The transverse-field Ising model on a 10-site fragment of the face-centred cubic lattice, at Γ = 3

With Pauli matrices on 10 sites, H = C − Γ Σ Xᵢ and C = Σ J ZᵢZⱼ over 13 bonds:
J = 1 on 4–5, 5–6, 5–7
J = −1 on 1–3, 1–4, 2–4, 3–4, 4–6, 6–7, 7–8, 7–9, 7–10, 8–10
Bound the lowest energy E₀.

Bounds are rounded outwards (lower ones down, upper ones up), and the values g(b) are rounded down before they are summed. Errors come from the printed bounds.

C is least, −13, in 2 configurations, such as {5} down. So −13 − 10×3 = −43 ≤ E₀ ≤ −30, the energy with every X = 1. Give each site half of its bonds' energy, of size at most ½Σ|J|. Xᵢ anticommutes with that, so E₀ ≥ −2×√(3² + 0.5²) − 4×√(3² + 1²) − 2×√(3² + 1.5²) − 2×√(3² + 2.5²) ≥ −33.251.

No off-diagonal element is positive, so E₀ ≥ min Hψ/ψ over configurations, for any ψ > 0 (Barta). Take ψ = r^(C/2) with r = 0.847. If flipping site i raises C by 2bᵢ, then Hψ/ψ = Σ g(bᵢ) with g(b) = −b/2 − 3×0.847ᵇ, which is at least −3.808 at b = 5, −3.323 at 3, −3.153 at 2, −3.041 at 1, −3 at 0, −3.042 at −1, −3.182 at −2, −3.438 at −3, −4.382 at −5. The worst configuration at each value of C:
C | configurations | down spins of the worst | Hψ/ψ
−13 | 2 | {5} | 2g(5) + 2g(3) + 4g(2) + 2g(1) ≥ −32.956
−11 | 4 | {2,5} | g(5) + 3g(3) + 4g(2) + g(1) + g(−1) ≥ −32.472
−9 | 18 | {1,5} | g(5) + 3g(3) + 2g(2) + 2g(1) + g(0) + g(−2) ≥ −32.347
−7 | 40 | {1,2,5} | g(5) + 2g(3) + 2g(2) + 2g(1) + g(0) + g(−1) + g(−2) ≥ −32.066
−5 | 76 | {1,5,8} | 4g(3) + 2g(1) + 2g(0) + 2g(−2) ≥ −31.738
−3 | 144 | {4,5} | g(5) + 2g(2) + 3g(1) + 2g(0) + g(−1) + g(−5) ≥ −32.661
−1 | 188 | {2,5,7} | g(3) + 2g(2) + 2g(1) + 2g(0) + 2g(−1) + g(−5) ≥ −32.177
1 | 216 | {1,5,7} | g(3) + 3g(1) + 3g(0) + g(−1) + g(−2) + g(−5) ≥ −32.052
3 | 210 | {1,3,4,5,7} | 2g(2) + 2g(0) + 5g(−1) + g(−5) ≥ −31.898
5 | 108 | {2,4,5,7} | g(1) + 4g(0) + 3g(−1) + g(−3) + g(−5) ≥ −31.987
7 | 18 | {4,5,7} | 4g(0) + 4g(−1) + 2g(−5) ≥ −32.932
So Barta's bound is E₀ ≥ −32.956.

The eigenvector certifies −31.30016 ≤ E₀ ≤ −31.30015. It has mean X ≈ 0.95, and weight ≈ 0.022 on the 2 minima of C. Optimized Barta and Rayleigh bounds, with sizes counted after symmetry, and errors from that upper end relative to the 1.30015 that it gains below −30:
  log ψ ∝ C (1 parameter): −32.945 (127%) and −31.276 (1.9%)
  a weight per bond (6 parameters): −32.214 (70%) and −31.278 (1.7%)
  + ZᵢZⱼ at distance 2 (12 parameters): −31.572 (21%) and −31.2987 (0.11%)
  + all ZᵢZⱼ (17 parameters): −31.472 (13%) and −31.29959 (0.043%)
  + any function of each bᵢ (21 parameters): −31.343 (3.3%) and −31.30009 (<0.01%)
Minimizing ⟨H⟩ subject only to ⟨O†O⟩ ≥ 0 needs no enumeration. It gives −31.366 (5.1%; 56 moments) with O spanned by 1 and single Paulis, −31.366 (5.1%; 110 moments) with bond ZZ too and −31.30099 (0.065%; 548 moments, 0.3 s) with all bond strings.

The two simple lower bounds at other fields, each retuned:
Γ | anticommutation ≥ | r | Barta ≥ | E₀ ≤
0.25 | −13.31 | 0.491 | −13.57 | −13.15
1 | −16.89 | 0.676 | −17.09 | −15.39
10 | −101.07 | 0.9506 | −100.87 | −100.34